Slicing a valley into transverse oscillators

(a) A particle in two dimensions has H = −∇² + V with V = x⁴/2 − 4x + 16x⁴y² (ħ²/2m = 1). E₀ is its lowest energy. Bound E₀ from below by solving for y at fixed x, and from above by a trial state.
(b) As in (a), with V = x⁴ − 4x + 16x⁴y².

Bounds are rounded outwards (lower ones down, upper ones up). Gaps and percentages come from the rounded numbers as printed.

(a) At fixed x the y oscillator has energy at least 4x². So E₀ is at least the lowest level of a particle on the line, for which now V = x⁴/2 + 4x² − 4x. For real W(x), integrating ‖ψ′ + Wψ‖² by parts gives H = A†A + U, with A = d/dx + W and U = V + W′ − W². As A†A ≥ 0, E₀ ≥ inf U, and a number lies under U if the difference can be written with no negative term.

With W = ax, U = x⁴/2 + (4 − a²)x² − 4x + a, and inf U is largest near a = 1.17. For W = x,
  W′ = 1 and W² = x²
  U = x⁴/2 + 3x² − 4x + 1
  U + 1/3 = x⁴/2 + 3x² − 4x + 4/3 = 3(x − 2/3)² + x⁴/2 ≥ 0
so E₀ ≥ −1/3 > −0.34.

With W = bx + a, U = x⁴/2 + (4 − b²)x² − (2ab + 4)x + b − a², and inf U is largest near a = −0.949 and b = 2.11. For W = 21x/10 − 9/10,
  W′ = 21/10 and W² = 441x²/100 − 189x/50 + 81/100
  U = x⁴/2 − 41x²/100 − 11x/50 + 129/100
  U − 1 = x⁴/2 − 41x²/100 − 11x/50 + 29/100 = (1/2)(x² − 3/5)² + (11/100)(x − 1)² + 2x²/25 ≥ 0
so E₀ ≥ 1.

With W = kx² + bx + a, U = (1/2 − k²)x⁴ − 2bkx³ + (−2ak − b² + 4)x² + (−2ab + 2k − 4)x + b − a², and inf U is largest near a = −0.907, b = 2.02 and k = 0.189. For W = 3x²/16 + 2x − 7/8,
  W′ = 3x/8 + 2 and W² = 9x⁴/256 + 3x³/4 + 235x²/64 − 7x/2 + 49/64
  U = 119x⁴/256 − 3x³/4 + 21x²/64 − x/8 + 79/64
  U − 9/8 = 119x⁴/256 − 3x³/4 + 21x²/64 − x/8 + 7/64 = (x − 1)²[(119/256)(x + 23/119)² + 373/15232] + (81/448)(x − 11/18)² ≥ 0
so E₀ ≥ 9/8 > 1.12.

Upper bound, in the plane. Under ψ², let x and y be independent Gaussians with variances α and β, and means x₀ and 0. The Gaussian has ⟨H⟩ = 1/(4α) + 1/(4β) + x₀⁴/2 + 3x₀²α + 3α²/2 − 4x₀ + β(16x₀⁴ + 96x₀²α + 48α²), and α = 1/6, β = 1/3 and x₀ = 1/3 give E₀ ≤ 3/2 + 3/4 − 797/648 + 268/243 = 4127/1944 < 2.13.

So 1.12 ≤ E₀ ≤ 2.13, a gap of 19% of the zero-point energy (5.39). Numerically (uncertified) E₀ ≈ 1.606. On the same scale the lower bounds −0.34, 1.00 and 1.12 miss it by 36%, 11% and 9.0%, and the upper by 9.7%. The problem on the line has its level near 1.243, so slicing causes 75% of the best lower bound's miss.

(b) At fixed x the y oscillator has energy at least 4x². So E₀ is at least the lowest level of a particle on the line, for which now V = x⁴ + 4x² − 4x.

With W = ax, U = x⁴ + (4 − a²)x² − 4x + a, and inf U is largest near a = 1.27. For W = x,
  W′ = 1 and W² = x²
  U = x⁴ + 3x² − 4x + 1
  U + 1/3 = x⁴ + 3x² − 4x + 4/3 = 3(x − 2/3)² + x⁴ ≥ 0
so E₀ ≥ −1/3 > −0.34.

With W = bx + a, U = x⁴ + (4 − b²)x² − (2ab + 4)x + b − a², and inf U is largest near a = −0.913 and b = 2.19. For W = 9x/4 − 7/8,
  W′ = 9/4 and W² = 81x²/16 − 63x/16 + 49/64
  U = x⁴ − 17x²/16 − x/16 + 95/64
  U − 9/8 = x⁴ − 17x²/16 − x/16 + 23/64 = (x² − 7/12)² + (5/48)(x − 3/10)² + 7/720 ≥ 0
so E₀ ≥ 9/8 > 1.12.

With W = kx² + bx + a, U = (1 − k²)x⁴ − 2bkx³ + (−2ak − b² + 4)x² + (−2ab + 2k − 4)x + b − a², and inf U is largest near a = −0.848, b = 2.06 and k = 0.315. For W = x²/3 + 2x − 5/6,
  W′ = 2x/3 + 2 and W² = x⁴/9 + 4x³/3 + 31x²/9 − 10x/3 + 25/36
  U = 8x⁴/9 − 4x³/3 + 5x²/9 + 47/36
  U − 47/36 = 8x⁴/9 − 4x³/3 + 5x²/9 = (8/9)x²(x − 3/4)² + x²/18 ≥ 0
so E₀ ≥ 47/36 > 1.30.

Upper bound, in the plane. The Gaussian has ⟨H⟩ = 1/(4α) + 1/(4β) + x₀⁴ + 6x₀²α + 3α² − 4x₀ + β(16x₀⁴ + 96x₀²α + 48α²), and α = 1/6, β = 1/3 and x₀ = 1/3 give E₀ ≤ 3/2 + 3/4 − 365/324 + 268/243 = 541/243 < 2.23.

So 1.30 ≤ E₀ ≤ 2.23, a gap of 19% of the zero-point energy (4.77). Numerically (uncertified) E₀ ≈ 1.768. On the same scale the lower bounds −0.34, 1.12 and 1.30 miss it by 44%, 14% and 9.8%, and the upper by 9.7%. The problem on the line has its level near 1.412, so slicing causes 76% of the best lower bound's miss.